How much charge puts ClH¹⁷⁺'s 4fφ level at −12.5?

An electron in ℝ³ has H = −½Δ − λ(17/r_A + 1/r_B) in atomic units, with A and B fixed 0.3 apart. 4fφ is the lowest level with axial angular momentum 3. We enclose the coupling λ at which its energy is −12.5.

Bounds are rounded outwards (lower ones down, upper ones up), and the denominator ⟨P·WP⟩ is rounded down. Gaps come from the printed bounds.

Put ξ = (r_A+r_B)/0.3, η = (r_B−r_A)/0.3 and ψ = (x+iy)³e^(−0.75ξ)P(ξ,η), with AB along z. Times 2r_Ar_B, the equation becomes LP = λWP, with W = 5.4ξ + 4.8η ≥ 0.6 and
LP = −(ξ²−1)(P_ξξ − 1.5P_ξ) − 8ξ(P_ξ − 0.75P) − (1−η²)(P_ηη − 0.5625P) + 8ηP_η.
L is symmetric for the weight [(ξ²−1)(1−η²)]³e^(−1.5ξ), under which ξ and η are independent, with ⟨ξ⟩ = 2147/435, ⟨ξ²⟩ = 35657/1305, ⟨η²⟩ = 1/9, ⟨η⁴⟩ = 1/33, ⟨η⁶⟩ = 5/429, ⟨η⁸⟩ = 7/1287 and ⟨η¹⁰⟩ = 7/2431.

λ is the lowest eigenvalue of this problem, and Temple's bound needs a floor ρ under the second. The values of 1/λ are the eigenvalues of the attraction relative to −½Δ + 12.5. For one charge Z they are (1/5)Z times 1/4 (once), 1/5, 1/6, …, from hydrogen's levels at m = 3. By Weyl's inequality, the sum's second is at most A's second plus B's first. So 1/λ₂ ≤ (17/5)(1/5) + (1/5)(1/4), and ρ = 100/73 will do. Adding the two top ones already gives λ ≥ 10/9.

L acts as
L(1) = 0.5625 + 6ξ − 0.5625η²,
L(η) = 8.5625η + 6ξη − 0.5625η³,
L(η²) = −2 + 18.5625η² + 6ξη² − 0.5625η⁴,
L(η³) = −6η + 30.5625η³ + 6ξη³ − 0.5625η⁵,
so P = 12 + 8η + 3η² + η³ has LP = 0.75 + 72ξ + 62.5η + 48ξη + 48.9375η² + 18ξη² + 26.0625η³ + 6ξη³ − 1.6875η⁴ − 0.5625η⁵ and WP = 64.8ξ + 57.6η + 43.2ξη + 38.4η² + 16.2ξη² + 14.4η³ + 5.4ξη³ + 4.8η⁴.
Then ⟨P·LP⟩/⟨P·WP⟩ ≈ 4876.956/4374.405, the mean, is between 1.11488 and 1.11489, so λ ≤ 1.11489. The residual f = LP − 1.11WP is
0.75 + 0.072ξ − 1.436η + 0.048ξη + 6.3135η² + 0.018ξη² + 10.0785η³ + 0.006ξη³ − 7.0155η⁴ − 0.5625η⁵.
Averaged over η, f² is about 2.23 + 0.200ξ + 0.00576ξ², and its exact coefficients give ⟨f²⟩ ≤ 3.38. The variance is at most ⟨f²/W⟩/⟨P·WP⟩, and W ≥ 0.6 puts that under 3.38/(0.6×4374.405) ≤ 0.00129. Temple's bound, mean − variance/(ρ − mean), is λ ≥ 1.11488 − 0.00129/(100/73 − 1.11489) ≥ 1.1098, still short of 10/9.

Goerisch's device recovers what W ≥ 0.6 wastes: for any polynomial w, ⟨f²/W⟩ ≤ 2⟨fw⟩ − ⟨Ww²⟩ + ⟨(f−Ww)²⟩/0.6. From 5.64 at w = 0, the best w of degrees (0,1) in ξ and η gives 1.25 (λ ≥ 1.11375), (1,2) gives 0.700 (λ ≥ 1.11425), (1,4) gives 0.197 (λ ≥ 1.11470), (2,6) gives 0.148 (λ ≥ 1.11474) and (4,8) gives 0.133 (λ ≥ 1.11476).

At w = 0, dropping any term but the 12 from 12 + 8η + 3η² + η³ leaves [0.19, 1.13] without 8η, [1.026, 1.116] without 3η² and [1.1071, 1.1150] without η³.

Lehmann's method maximizes Temple's bound over all P of given degrees in ξ and η, still with ρ = 100/73. The small w has the same degrees as P, and the large w, which the gap refers to, one more in ξ and two more in η. Each row raises whichever degree turns out to help more.
degrees | λ ≥ (small w) | λ ≥ (large w) | λ ≤ | gap/λ | time
(0,0) | 0.275 | 1.087 | 1.130 | 3.9% | 1 ms
(0,1) | 1.0767 | 1.1128 | 1.1155 | 0.24% | 2 ms
(0,2) | 1.11319 | 1.11475 | 1.11489 | 0.013% | 3 ms
(0,3) | 1.114595 | 1.114826 | 1.114880 | 0.0048% | 4 ms
(1,3) | 1.114821 | 1.114862 | 1.114875 | 0.0012% | 10 ms
(2,3) | 1.1148544 | 1.1148704 | 1.1148743 | 0.00035% | 30 ms
(3,3) | 1.1148618 | 1.1148725 | 1.1148743 | 0.00016% | 50 ms
(4,3) | 1.1148637 | 1.1148732 | 1.1148743 | 9.9×10⁻⁵% | 0.1 s
(4,4) | 1.11487312 | 1.11487377 | 1.11487412 | 3.1×10⁻⁵% | 0.2 s

By scaling, charges 17 and 1 at the distance 0.3λ have the energy (−12.5)/λ². By the virial theorem, distance times energy falls as they part, so ClH¹⁷⁺ at 0.3 has 4fφ above (−12.5)/1.114873 ≥ −11.22.